Is there a gap in a qutrit chain with the move 12 ↔ 20?

Each site of an infinite chain has the states |0⟩, |1⟩, |2⟩, and H = Σhᵢ, where hᵢ acts on 2 consecutive sites as P₁ + 2P₂, with orthogonal projectors on
P₁: |12⟩ − 3|20⟩
P₂: the span of |02⟩, |11⟩, |22⟩
Bound Δ, the infimum of the positive spectrum over all finite defects and domain walls between zero-energy states.

All bounds are rounded outwards (lower ones down, upper ones up). The percentage width comes from the printed bounds.

The moves conserve the count N(2). Up to period 3, the repeating patterns on which no term acts are 0, 01 and 001.

Upper bounds. H maps a finite defect in such patterns only to other shapes and positions of it, and any positive level among these is at least Δ. A search of hundreds of defects for low levels gave these examples:
- …000 1211 000… and …000 2011 000… form a closed class, which stays in place. On it 10H = [[21,−3], [−3,49]]. Here the lowest level is (35 − √205)/10 ≤ 2.069.
- …000 11 000… cannot move. On it H = 2.
- …000 121 000… and …000 201 000… form a closed class, which stays in place. On it 10H = [[1,−3], [−3,29]]. Here the lowest level is (15 − √205)/10 ≤ 0.0682179.

On 3 sites, h₁+h₂ splits the strings on which it acts into connected classes:
002 (and 6 more with this spectrum): 2
012 020 (and 1 more with this spectrum): [[1,−3], [−3,29]]/10, characteristic polynomial 5x² − 15x + 1, eigenvalues (15 − √205)/10, (15 + √205)/10
022 (and 2 more with this spectrum): 4
112 120 200: [[21,−3,0], [−3,10,−3], [0,−3,9]]/10, characteristic polynomial (5x − 6)(20x² − 56x + 27), eigenvalues (14 − √61)/10, 6/5, (14 + √61)/10
121 201: [[1,−3], [−3,9]]/10, eigenvalues 0, 1
122 202: [[21,−3], [−3,29]]/10, eigenvalues 2, 3

A short certificate, checked exactly, is M = 0.03{h₁,h₂} + 0.97{h₂,h₃} + {h₁,h₃} + ΣᵢΣ_P aᵢ(P) g(P) Pᵢ ≥ 0, where h = Σg(P) P:
projector | g | a₁, a₂, a₃ | g − Σa
P₁ | 1 | 0.01, 0.04, 0.9 | 0.05
P₂ | 2 | 0.05, 1.89, 0.01 | 0.05
The anticommutators have total weight 1 at each distance up to 2, as in H², and farther terms commute and have products ≥ 0. So the translates of M add up to at most H² − 0.05H, and Δ ≥ 0.05. On the tightest classes of connected states on which a term acts, M is
0002 (and 5 more with this spectrum): 1/50
0012 0020 (and 1 more with this spectrum): [[45,−426], [−426,4041]]/500, eigenvalues 0.000181, 8.17
0021 (and 3 more with this spectrum): 189/50
0112 0120 0200 (and 1 more with this spectrum): [[42580,−8811,873], [−8811,9886,−2919], [873,−2919,2440]]/10000, eigenvalues 0.131, 0.874, 4.49
0121 0201 (and 1 more with this spectrum): [[2,−15], [−15,122]]/500, eigenvalues 0.000307, 0.248
0122 0202 (and 1 more with this spectrum): [[206,−597], [−597,5878]]/500, eigenvalues 0.288, 11.9
0210 (and 3 more with this spectrum): 1/10
0212 0220 (and 1 more with this spectrum): [[295,−1026], [−1026,6011]]/500, eigenvalues 0.233, 12.4
1112 1120 1200 2000: [[49980,−20811,873,0], [−20811,47006,−2928,27], [873,−2928,424,−111], [0,27,−111,90]]/10000, eigenvalues 0.00319, 0.0294, 2.77, 6.95
1121 1201 2001: [[1160,−309,27], [−309,424,−111], [27,−111,90]]/10000, eigenvalues 0.00519, 0.0346, 0.128
1122 1202 2002: eigenvalues 2.46, 4.81, 8.83
1210 2010: [[1,−3], [−3,9]]/1000, eigenvalues 0, 1/100
1211 2011: [[421,−1203], [−1203,3629]]/1000, eigenvalues 1/50, 403/100
1212 1220 2012 2020: [[111,−912,−63,180], [−912,8275,180,−579], [−63,180,279,−1392], [180,−579,−1392,9819]]/1000, eigenvalues 0.000181, 0.0876, 8.17, 10.2

Lower bounds. Let εₘ be the least nonzero level of m consecutive terms with open ends. Terms more than 1 apart commute, so their products are ≥ 0, and ‖h‖ ≤ 2. Squaring the block and adding its translates, as Knabe did, then gives Δ ≥ (mεₘ − 2)/(m − 1), which no length below makes positive. More flexibly, a semidefinite program makes Σᵢⱼhᵢhⱼ/(m − |i − j|) − γΣhᵢ/m + Y⊗1 − 1⊗Y ≥ 0 on the block, where Y acts on the excited states of m − 1 terms, within each class of strings that they connect. Over all translates Y cancels and only distant products are missing, so H² ≥ γH and Δ ≥ γ.
m | largest matrix | εₘ ≥ | in the class of | unknowns in Y | γ | seconds
2 | 3 | 0.0682 | 012 | 4 | fails (≈ −0.0090) | 0.03
3 | 4 | 0.0682 | 0012 | 26 | 0.0682178 | 0.2
4 | 6 | 0.0682 | 00012 | – | not run | 0.06
5 | 9 | 0.0682 | 000012 | – | not run | 0.2
6 | 12 | 0.0682 | 0000012 | – | not run | 0.4

What mattered at m = 3. Each version of that inequality is limited by a worst block state (uncertified), whose products at distance 0, 1, … add up to about the best γ, in units of its energy. With Y = 0 it has 15, 48, 37% of its energy on successive terms (averaged over degenerate states), whereas Y forces equal shares.
version | % of its energy in the leading parts of h | products by distance | γ
Y = 0 | P₁: 62, P₂: 38 | 1.379, −1.953, ≈0 | none
no products beyond distance 1 | P₁: 67, P₂: 33 | 1.3254, −1.2572 | 0.0682178
full | P₁: 67, P₂: 33 | 1.3254, −1.2572, ≈0 | 0.0682178

So 0.0682178 ≤ Δ ≤ 0.0682179, a width of under 0.001% of the upper bound.